A ground-state mean from energy bounds: the transverse-field Ising model on an infinite decorated chain of four sites per cell

Each site has a spin ½ with Pauli matrices X, Y, Z, and a string is a product of these. H is the sum of h over all shifts of the site numbers by multiples of 4. Its ground-state energy is e₀ for each copy of h. Enclose ⟨O⟩ in any ground state that those shifts leave unchanged, for
  (a) h = −2Z₁Z₂ − 2Z₂Z₃ − 2Z₂Z₄ − 4Z₄Z₈ − 5X₁ − 5X₂ − 5X₃ − 2X₄
    O = X₁ + X₂ + X₃ + X₄
  (b) h = −3Z₁Z₂ − 3Z₂Z₃ − 3Z₂Z₄ − 2Z₄Z₈ − 4X₁ − 4X₂ − 4X₃ − 2X₄
    O = X₁ + X₂ + X₃ + X₄
  (c) h = −Z₁Z₂ − Z₂Z₃ − Z₂Z₄ − Z₄Z₈ − 2X₁ − 2X₂ − 2X₃ − 2X₄
    O = Z₁Z₂ + Z₂Z₃ + Z₂Z₄ + Z₄Z₈

Bounds are rounded outwards (lower ones down, upper ones up). Percentages come from the rounded numbers as printed.

(a) For an upper bound, take these blocks side by side (unnormalized, with Z = 1 on ↑), repeated every four sites:
  4|↑↑↑⟩ + 3|↑↑↓⟩ + 2|↑↓↑⟩ + 2|↑↓↓⟩ + 3|↓↑↑⟩ + 2|↓↑↓⟩ + 2|↓↓↑⟩ + 2|↓↓↓⟩ on sites 1, 2 and 3, with ⟨X₁⟩ = ⟨X₃⟩ = 26/27, ⟨X₂⟩ = 8/9, ⟨Z₂⟩ = 11/27, ⟨Z₁Z₂⟩ = ⟨Z₂Z₃⟩ = 2/9
  7|↑⟩ + |↓⟩ on site 4, with ⟨X₄⟩ = 7/25, ⟨Z₄⟩ = 24/25
A term's mean is the product of its parts' means in the blocks. This gives ⟨h⟩ = −2·(2/9) − 2·(2/9) − 2·(11/27)·(24/25) − 4·(24/25)·(24/25) − 5·(26/27) − 5·(8/9) − 5·(26/27) − 2·(7/25) ≤ −19.9915.

From here on, consider only states that H's shifts leave unchanged, so that a string and its shifts have the same mean. If K = h + λO has ⟨K⟩ ≥ L in every such state, then in a ground state λ⟨O⟩ is at least L minus the trial energy.

For λ = 2, K = −2Z₁Z₂ − 2Z₂Z₃ − 2Z₂Z₄ − 4Z₄Z₈ − 3X₁ − 3X₂ − 3X₃. On any set of mutually anticommuting strings P, Σ⟨P⟩² ≤ 1, because the operator Σ⟨P⟩P has the mean Σ⟨P⟩² and squares to that same number. These inequalities can be added with weights. The weighted sets
  1 × {Z₁Z₂, X₁}
  1 × {Z₂Z₃, X₃}
  1 × {Z₂Z₄, X₂}
  1 × {Z₄Z₈}
add up to ⟨Z₁Z₂⟩² + ⟨Z₂Z₃⟩² + ⟨Z₂Z₄⟩² + ⟨Z₄Z₈⟩² + ⟨X₁⟩² + ⟨X₂⟩² + ⟨X₃⟩² ≤ 4. By Cauchy–Schwarz, with each squared coupling divided by its coefficient in that sum,
  ⟨K⟩² ≤ 4·(4 + 4 + 4 + 16 + 9 + 9 + 9) = 220,
so ⟨O⟩ ≥ (−√220 + 19.9915)/2 ≥ 2.579.

For λ = −3, K = −2Z₁Z₂ − 2Z₂Z₃ − 2Z₂Z₄ − 4Z₄Z₈ − 8X₁ − 8X₂ − 8X₃ − 5X₄. The weighted sets
  4 × {Z₁Z₂, X₁}
  4 × {Z₂Z₃, X₃}
  4 × {Z₂Z₄, X₂}
  3 × {Z₄Z₈, X₄}
add up to 4⟨Z₁Z₂⟩² + 4⟨Z₂Z₃⟩² + 4⟨Z₂Z₄⟩² + 3⟨Z₄Z₈⟩² + 4⟨X₁⟩² + 4⟨X₂⟩² + 4⟨X₃⟩² + 3⟨X₄⟩² ≤ 15. By Cauchy–Schwarz,
  ⟨K⟩² ≤ 15·(4/4 + 4/4 + 4/4 + 16/3 + 64/4 + 64/4 + 64/4 + 25/3) = 970,
so ⟨O⟩ ≤ (√970 − 19.9915)/3 ≤ 3.718.

Hence 2.579 ≤ ⟨O⟩ ≤ 3.718, which is 14% of [−4, 4]. Numerically (uncertified, on a ring of 12 sites) ⟨O⟩ ≈ 3.134.

(b) For an upper bound, take these blocks side by side, repeated every four sites:
  4|↑↑↑⟩ + 2|↑↑↓⟩ + |↑↓↑⟩ + |↑↓↓⟩ + 2|↓↑↑⟩ + |↓↑↓⟩ + |↓↓↑⟩ + |↓↓↓⟩ on sites 1, 2 and 3, with ⟨X₁⟩ = ⟨X₃⟩ = 24/29, ⟨X₂⟩ = 18/29, ⟨Z₂⟩ = 21/29, ⟨Z₁Z₂⟩ = ⟨Z₂Z₃⟩ = 15/29
  6|↑⟩ + |↓⟩ on site 4, with ⟨X₄⟩ = 12/37, ⟨Z₄⟩ = 35/37
This gives ⟨h⟩ = −3·(15/29) − 3·(15/29) − 3·(21/29)·(35/37) − 2·(35/37)·(35/37) − 4·(24/29) − 4·(18/29) − 4·(24/29) − 2·(12/37) ≤ −16.7001.

For λ = 3/2, K = −3Z₁Z₂ − 3Z₂Z₃ − 3Z₂Z₄ − 2Z₄Z₈ − (5/2)X₁ − (5/2)X₂ − (5/2)X₃ − (1/2)X₄. The weighted sets
  2 × {Z₁Z₂, X₁}
  2 × {Z₂Z₃, X₃}
  2 × {Z₂Z₄, X₂}
  1 × {Z₄Z₈, X₄}
add up to 2⟨Z₁Z₂⟩² + 2⟨Z₂Z₃⟩² + 2⟨Z₂Z₄⟩² + ⟨Z₄Z₈⟩² + 2⟨X₁⟩² + 2⟨X₂⟩² + 2⟨X₃⟩² + ⟨X₄⟩² ≤ 7. By Cauchy–Schwarz,
  ⟨K⟩² ≤ 7·(9/2 + 9/2 + 9/2 + 4 + (25/4)/2 + (25/4)/2 + (25/4)/2 + (1/4)/1) = 1519/8,
so ⟨O⟩ ≥ (−√(1519/8) + 16.7001)/(3/2) ≥ 1.947.

For λ = −4, K = −3Z₁Z₂ − 3Z₂Z₃ − 3Z₂Z₄ − 2Z₄Z₈ − 8X₁ − 8X₂ − 8X₃ − 6X₄. The weighted sets
  4 × {Z₁Z₂, X₁}
  4 × {Z₂Z₃, X₃}
  4 × {Z₂Z₄, X₂}
  3 × {Z₄Z₈, X₄}
add up to 4⟨Z₁Z₂⟩² + 4⟨Z₂Z₃⟩² + 4⟨Z₂Z₄⟩² + 3⟨Z₄Z₈⟩² + 4⟨X₁⟩² + 4⟨X₂⟩² + 4⟨X₃⟩² + 3⟨X₄⟩² ≤ 15. By Cauchy–Schwarz,
  ⟨K⟩² ≤ 15·(9/4 + 9/4 + 9/4 + 4/3 + 64/4 + 64/4 + 64/4 + 36/3) = 4085/4,
so ⟨O⟩ ≤ (√(4085/4) − 16.7001)/4 ≤ 3.815.

Hence 1.947 ≤ ⟨O⟩ ≤ 3.815, which is 23% of [−4, 4]. Numerically ⟨O⟩ ≈ 2.893.

(c) For an upper bound, start from the state with X₁ = X₂ = X₃ = X₄ = 1, repeated every four sites. With c = cos θ and s = sin θ, U = exp(iθG/2) has U†PU = cP + i·sPG if P anticommutes with G. Apply U, with all its repeats, in turn for
  G = Y₂Z₄, c₁ = 24/25, s₁ = 7/25
  G = Z₂Y₃, c₂ = 24/25, s₂ = 7/25
  G = Y₁Z₂, c₃ = 24/25, s₃ = 7/25
Only products of the fixed strings have nonzero means in the starting state, so ⟨Z₁Z₂⟩ = s₃ = 7/25, ⟨Z₂Z₃⟩ = s₂ = 7/25, ⟨Z₂Z₄⟩ = s₁ = 7/25, ⟨Z₄Z₈⟩ = 0, ⟨X₁⟩ = c₃ = 24/25, ⟨X₂⟩ = c₁c₂c₃ = 13824/15625, ⟨X₃⟩ = c₂ = 24/25, ⟨X₄⟩ = c₁ = 24/25. This gives ⟨h⟩ = −7/25 − 7/25 − 7/25 − 2·(24/25) − 2·(13824/15625) − 2·(24/25) − 2·(24/25) ≤ −8.3694.

For λ = 1, K = −2X₁ − 2X₂ − 2X₃ − 2X₄. The weighted sets
  1 × {X₁}
  1 × {X₂}
  1 × {X₃}
  1 × {X₄}
add up to ⟨X₁⟩² + ⟨X₂⟩² + ⟨X₃⟩² + ⟨X₄⟩² ≤ 4. By Cauchy–Schwarz,
  ⟨K⟩² ≤ 4·(4 + 4 + 4 + 4) = 64,
so ⟨O⟩ ≥ (−√64 + 8.3694) ≥ 0.369.

For λ = −1, K = −2Z₁Z₂ − 2Z₂Z₃ − 2Z₂Z₄ − 2Z₄Z₈ − 2X₁ − 2X₂ − 2X₃ − 2X₄. The weighted sets
  1 × {Z₁Z₂, X₁}
  1 × {Z₂Z₃, X₃}
  1 × {Z₂Z₄, X₂}
  1 × {Z₄Z₈, X₄}
add up to ⟨Z₁Z₂⟩² + ⟨Z₂Z₃⟩² + ⟨Z₂Z₄⟩² + ⟨Z₄Z₈⟩² + ⟨X₁⟩² + ⟨X₂⟩² + ⟨X₃⟩² + ⟨X₄⟩² ≤ 4. By Cauchy–Schwarz,
  ⟨K⟩² ≤ 4·(4 + 4 + 4 + 4 + 4 + 4 + 4 + 4) = 128,
so ⟨O⟩ ≤ (√128 − 8.3694) ≤ 2.945.

Hence 0.369 ≤ ⟨O⟩ ≤ 2.945, which is 32% of [−4, 4]. Numerically ⟨O⟩ ≈ 1.173.